Where the heavier nuclei go in HeH₅⁶⁺ as a piece of the triangular lattice

Sites 1–6 are fixed in the xy plane at (0,0), (2,0), (3,1), (4,0), (5,1) and (7,1), with x in units of 0.55 and y in units of 0.55√3. Arrangement I has He on 1; II has He on 2; III has He on 3. The other sites hold protons. An electron in ℝ³ has H = −½Δ − Σ Zᵢ/rᵢ in atomic units, Zᵢ being the 6 charges and rᵢ its distances to them. How do I, II and III rank by the ground energy E, and by E + U with the nuclear repulsion U?

Bounds are rounded outwards (lower ones down, upper ones up). Differences and the percentage come from the printed bounds.

First, each one's point group, its repulsion, and the upper bound from an atomic orbital exp(−Zᵢrᵢ) on the best site:
I (Cs): U = 8/1.1 + 4/√3.63 + 3/2.2 + 3/√8.47 + 2/√15.73 is in [12.270904, 12.270905]. Site 1 feels the potential 1/1.1 + 1/1.91 + 1/2.2 + 1/2.91 + 1/3.97 ≈ 2.48, and gives E ≤ −4.44.
II (Cs): U = 10/1.1 + 4/√3.63 + 2/2.2 + 3/√8.47 + 1/√15.73 is in [13.382404, 13.382405]. Site 2 feels the potential 3/1.1 + 1/1.91 + 1/2.91 ≈ 3.59, and gives E ≤ −5.48.
III (Cs): U = 10/1.1 + 4/√3.63 + 3/2.2 + 2/√8.47 + 1/√15.73 is in [13.493345, 13.493346]. Site 3 feels the potential 3/1.1 + 1/1.91 + 1/2.2 ≈ 3.71, and gives E ≤ −5.59.

By Lieb's monotonicity theorem, E can't fall if none of the 15 distances shrinks. No matching of equal nuclei does that for any two of I, II and III.

Write E = −k²/2. Relative to −½Δ + k²/2, each k/rᵢ has the eigenvalue 1/n on the nth shell of Sturmians (hydrogen orbitals with exponent k) about its site. Raising these to 1/(N+1) past shell N can only strengthen the attraction, and dropping them only weaken it, so finite matrices enclose E (Birman–Schwinger). The table has these enclosures, and how many of the 3 pairs they order.
N | I | II | III | by E | by E+U | time
2 | [−6.84, −3.44] | [−7.05, −4.05] | [−7.08, −4.18] | 0 | 0 | 0.1 s
4 | [−5.26, −4.59] | [−5.95, −5.26] | [−6.04, −5.40] | 1 | 0 | 0.1 s
6 | [−5.06, −4.90] | [−5.79, −5.59] | [−5.92, −5.77] | 2 | 2 | 0.3 s
8 | [−5.025, −4.964] | [−5.755, −5.677] | [−5.889, −5.831] | 3 | 2 | 0.8 s
10 | [−5.014, −4.982] | [−5.743, −5.702] | [−5.879, −5.848] | 3 | 2 | 3.4 s

N = 10 leaves open II/III in E + U. The ground state is invariant under its point group, and the same shells give a floor ρ under the second invariant level. So an invariant Gaussian trial function with variance σ² has Temple's E ≥ ⟨H⟩ − σ²/(ρ − ⟨H⟩).
II: 492 functions (33 s) give E ≤ ⟨H⟩ ≤ −5.728024 and σ² ≤ 0.000169; with ρ = −4.4, E(II) ≥ −5.728024 − 0.000169/1.328024 ≥ −5.72816.
III: 492 functions (30 s) give E ≤ ⟨H⟩ ≤ −5.8673731 and σ² ≤ 0.000172; with ρ = −4.13, E(III) ≥ −5.8673731 − 0.000172/1.7373731 ≥ −5.867473.

With the best bounds above, the differences in E are II − III in [0.13921, 0.13945] and I − II in [0.714, 0.747]. So III < II < I. The widest enclosure is 3.7% of the least difference between III and I, 0.8533731. The differences in E + U are III − I in [0.336, 0.370] and II − III in [0.02827, 0.02851]. So I < III < II. III beats II although its nuclei repel more.